A Schur complement for Rydberg atoms with blockade on two tetrahedra that share an edge

The bonds ⟨ij⟩ are 1–2, 1–3, 1–4, 2–3, 2–4, 3–4, 3–5, 3–6, 4–5, 4–6, 5–6. Each atom is 0 or 1 (excited, at energy δ), and bonded atoms are never both excited. Each allowed flip has amplitude −g. Enclose the lowest eigenvalue E₀ for
  (a) g = 1; δ = 4
  (b) g = 2; δ = −3
  (c) g = 1; δ = 2 on sites 3, 4 and −2 elsewhere
  (d) g = 1; δ = −4

Bounds, including intermediate ones, are rounded outwards (lower ones down, upper ones up). Percentages come from the rounded numbers as printed.

(a) No off-diagonal element is positive, so by Perron–Frobenius some ground state is nonnegative and has every symmetry. Up to the site permutations (1 5 2 6), (1 2) and (3 4), the amplitudes (with their weights) are ψ₁ on 000000 (1), ψ₂ on 100000 (4), ψ₃ on 001000 (2), ψ₄ on 100010 (4). The weight w counts the configurations that share an amplitude. H is symmetric for the squared norm Σ wψ², and ⟨H⟩ = Σ wψ(Hψ)/Σ wψ². On the amplitudes, H acts as
  (Hψ)₁ = −4ψ₂ − 2ψ₃
  (Hψ)₂ = −ψ₁ + 4ψ₂ − 2ψ₄
  (Hψ)₃ = −ψ₁ + 4ψ₃
  (Hψ)₄ = −2ψ₂ + 8ψ₄

Single out ψ₁, which has the lowest diagonal entry. Call its index a, and write Hₐₖ for the coefficient of ψₖ in (Hψ)ₐ. The block Q of the other amplitudes has no positive off-diagonal element. So for any positive vector u, it exceeds the diagonal matrix of the ratios dₖ = (Qu)ₖ/uₖ by a sum of squares. Eliminating those amplitudes then proves H ≥ E, if E is below every dₖ and Σₖ HₐₖHₖₐ/(dₖ − E) ≤ Hₐₐ − E. With u = (1, …, 1) the ratios are 2, 4, 6, and E = −1.51 passes:
  4/(2 + 1.51) + 2/(4 + 1.51) ≤ 1.5026 ≤ 1.51.

With u = (2, 2, 1) the ratios are 3, 4, 4, and E = −1.31 passes:
  4/(3 + 1.31) + 2/(4 + 1.31) ≤ 1.3048 ≤ 1.31.

For an upper bound, ψ = (20, 4, 4, 1) has Hψ = (−24, −6, −4, 0) and ⟨H⟩ = (−480 − 96 − 32)/(400 + 64 + 32 + 4) = −1.216. Second-order perturbation theory, Hₐₐ − Σₖ HₐₖHₖₐ/(Hₖₖ − Hₐₐ), gives −1 − 1/2 = −1.5, provably too low.

Hence −1.31 ≤ E₀ ≤ −1.216, a gap of 7.7% of the trial energy's depth below the best unsymmetrized configuration (at 0). Numerically (uncertified) E₀ ≈ −1.2191, so the lower bound has 97% of the slack.

(b) Now
  (Hψ)₁ = −8ψ₂ − 4ψ₃
  (Hψ)₂ = −2ψ₁ − 3ψ₂ − 4ψ₄
  (Hψ)₃ = −2ψ₁ − 3ψ₃
  (Hψ)₄ = −4ψ₂ − 6ψ₄

Single out ψ₄. With u = (8, 8, 3) the ratios are −19/2, −5, −25/3, and E = −9.54 passes:
  16/(−5 + 9.54) ≤ 3.5243 ≤ −6 + 9.54 = 3.54.

For an upper bound, ψ = (6, 6, 2, 7) has Hψ = (−56, −58, −18, −66) and ⟨H⟩ = (−336 − 1392 − 72 − 1848)/(36 + 144 + 8 + 196) = −19/2 = −9.5. Second-order perturbation theory gives −6 − 16/3 ≈ −11.333, provably too low.

Hence −9.54 ≤ E₀ ≤ −9.5, a gap of 1.1% of the trial energy's depth below the best unsymmetrized configuration (at −6). Numerically E₀ ≈ −9.5024, so the lower bound has 94% of the slack.

(c) Now
  (Hψ)₁ = −4ψ₂ − 2ψ₃
  (Hψ)₂ = −ψ₁ − 2ψ₂ − 2ψ₄
  (Hψ)₃ = −ψ₁ + 2ψ₃
  (Hψ)₄ = −2ψ₂ − 4ψ₄

Single out ψ₄. With u = (5, 6, 1) the ratios are −26/5, −17/6, −3, and E = −5.5 passes:
  4/(−17/6 + 5.5) ≤ 1.5000 ≤ −4 + 5.5 = 1.5.

With u = (18, 23, 3) the ratios are −49/9, −64/23, −4, and E = −5.49 passes:
  4/(−64/23 + 5.49) ≤ 1.4775 ≤ −4 + 5.49 = 1.49.

For an upper bound, ψ = (6, 8, 1, 11) has Hψ = (−34, −44, −4, −60) and ⟨H⟩ = (−204 − 1408 − 8 − 2640)/(36 + 256 + 2 + 484) = −2130/389 ≤ −5.4755. Second-order perturbation theory gives −4 − 2 = −6, provably too low.

Hence −5.49 ≤ E₀ ≤ −5.4755, a gap of 0.98% of the trial energy's depth below the best unsymmetrized configuration (at −4). Numerically E₀ ≈ −5.4767, so the lower bound has 92% of the slack.

(d) Now
  (Hψ)₁ = −4ψ₂ − 2ψ₃
  (Hψ)₂ = −ψ₁ − 4ψ₂ − 2ψ₄
  (Hψ)₃ = −ψ₁ − 4ψ₃
  (Hψ)₄ = −2ψ₂ − 8ψ₄

Single out ψ₄. With u = (1, …, 1) the ratios are −6, −5, −5, and E = −9 passes:
  4/(−5 + 9) ≤ 1.0000 ≤ −8 + 9 = 1.

With u = (5, 10, 2) the ratios are −44/5, −9/2, −13/2, and E = −8.91 passes:
  4/(−9/2 + 8.91) ≤ 0.9071 ≤ −8 + 8.91 = 0.91.

For an upper bound, ψ = (4, 8, 1, 18) has Hψ = (−34, −72, −8, −160) and ⟨H⟩ = (−136 − 2304 − 16 − 11520)/(16 + 256 + 2 + 1296) = −6988/785 ≤ −8.9019. Second-order perturbation theory gives −8 − 1 = −9, provably too low.

Hence −8.91 ≤ E₀ ≤ −8.9019, a gap of 0.90% of the trial energy's depth below the best unsymmetrized configuration (at −8). Numerically E₀ ≈ −8.90259, so the lower bound has 91% of the slack.